Twelve spin-½ bosons on Haldane's sphere at 2l = 6 with gate-screened repulsion, total spin 4

N = 12 spin-½ bosons share the 7 orbitals of one Landau level on a sphere, a finite shell with l = 3. That is the value 2l = (1/2) N of the bosonic integer Hall ν = 2 state. With n_m the number of pairs of angular momentum 2l − m (spin triplets for even m, singlets otherwise), and Haldane's pseudopotentials V_m as coefficients,
H = 0.7868 n₀ + 0.3101 n₁ + 0.2043 n₂ + 0.1585 n₃ + 0.1347 n₄ + 0.122 n₅ + 0.1164 n₆.
These are the rounded values for 1/r − 1/√(r² + 16) (in units of e²/εℓ) in the n = 0 Landau level, with r the chord in magnetic lengths ℓ and radius √3. There is no neutralizing background. Bound the lowest energy E with total spin S = 4.

Bounds are rounded outwards (lower ones down, upper ones up), and the certificate's constant down. Gaps come from the printed numbers, and the shares of the excess are rounded to sum to 100%.

The 7 numbers n_m ≥ 0 sum to 66, of which S(S + 1)/2 + 3N(N − 2)/8 = 55 are triplets. Spread evenly over the pair states they give 27.81, the mean energy of all 137,592 states with S = S_z = 4. The best S = 4 vector in 8,986 occupation states (0.4 s) gives E ≤ 20.88. Gaps to the upper bound are given as shares of the 6.93 gained below that mean.

Minimizing ⟨H⟩ over mean n_m, under conditions that every state obeys, bounds E from below. The rank-k density multipole has the square G_k = 12 + 2 Σ R_k(m) n_m ≥ 0, where the 6j symbol in R_k(m) = 7(−1)^m{3 3 6−m; 3 3 k} makes it a polynomial in x = (6 − m)(7 − m)/24 − 1: R₁ = x, R₂ = (24 x² + x − 8)/15. The spin density gives G′_k = 36 + 2 (Σ_triplet − 3 Σ_singlet) R_k n_m ≥ 0.
With G₁ alone, the minimum 14.91 has n₀ = 5/11, n₁ = 11 and n₂ = 600/11, where R₁ ≈ 0.750, 0.250, −0.167 and G₁ = 0.
With G₁ and G₂ alone, the minimum 19.77 has n₀ = 115/11, n₁ = 11, n₂ = 369/11 and n₆ = 11, where R₂ ≈ 0.417, −0.417, −0.500, 1.000 and G₁ = G₂ = 0.
With G₁, …, G₃ alone, the minimum 19.93 has n₀ ≈ 10.87, n₁ = 11, n₂ ≈ 31.32, n₄ = 95/21 and n₆ = 58/7, where R₃ ≈ 0.167, −0.500, 0.167, 0.167, −1.000 and G₁ = G₂ = G₃ = 0.
Each row gives the bound, and the multipole that its minimum violates most (relative to its constant term), both from unrounded n_m.
conditions | E ≥ | gap | worst multipole | time
G_k, k ≤ 1 | 14.91 | 86% | G₂ = −51 | <1 ms
G_k, k ≤ 2 | 19.77 | 16% | G₃ = −6.3 | <1 ms
G_k, k ≤ 3 | 19.93 | 14% | all ≥ 0 | <1 ms
all G_k, G′_k | 19.93 | 14% | all ≥ 0 | 1 ms
Onsager's choice, subtracting the potential's own multipole expansion, gives 19.23 (gap 24%).

A rounded certificate for the full linear program subtracts
0.21 G₁ + 0.108 G₂ + 0.026 G₃ + 0.053 (triplets − 55)
from H, leaving the constant −1.2130 and pair energies ≥ 0.3194. So E ≥ 66·0.3194 − 1.2130 ≥ 19.86. The best trial state's excess of 1.02 over that sits, by unrounded values, in G₃ (41%), G₂ (37%), n₃ (10%), n₅ (6%) and n₂ (3%), with the other 3% in smaller terms. The unrounded certificate, which isn't printed, proves the stronger 19.93.

In all, 19.93 ≤ E ≤ 20.88, with the lower bound from the unrounded certificate.

The mean n_m at each optimum, and the structure factor from all the unrounded n_m (uncertified):
m | x | spread evenly | linear program | best trial
0 | 0.75 | 25.54 | 10.87 | 13.33
1 | 0.25 | 5.76 | 11.00 | 8.04
2 | −0.17 | 17.68 | 31.32 | 27.43
3 | −0.50 | 3.67 | 0 | 1.70
4 | −0.75 | 9.82 | 4.52 | 11.25
5 | −0.92 | 1.57 | 0 | 1.27
6 | −1.00 | 1.96 | 8.29 | 2.99
G_k/12 for k = 1, …, 6, linear program: 0, 0, 0, 4.17, 1.17, 2.92.
Best trial: 0.00, 0.29, 1.31, 2.54, 2.30, 2.27.

The same conditions, spin by spin:
S | E ≥ | E ≤
0 | 19.50 | 20.09
1 | 19.54 | 20.39
2 | 19.62 | 20.58
3 | 19.75 | 20.63
4 | 19.93 | 20.88
5 | 20.24 | 21.28
6 | 20.82 | 21.41
The ground state must have S ≤ 4. A Zeeman term −B S_z forces S = 6 when B > 1.17, and can't when 0 ≤ B < 0.12.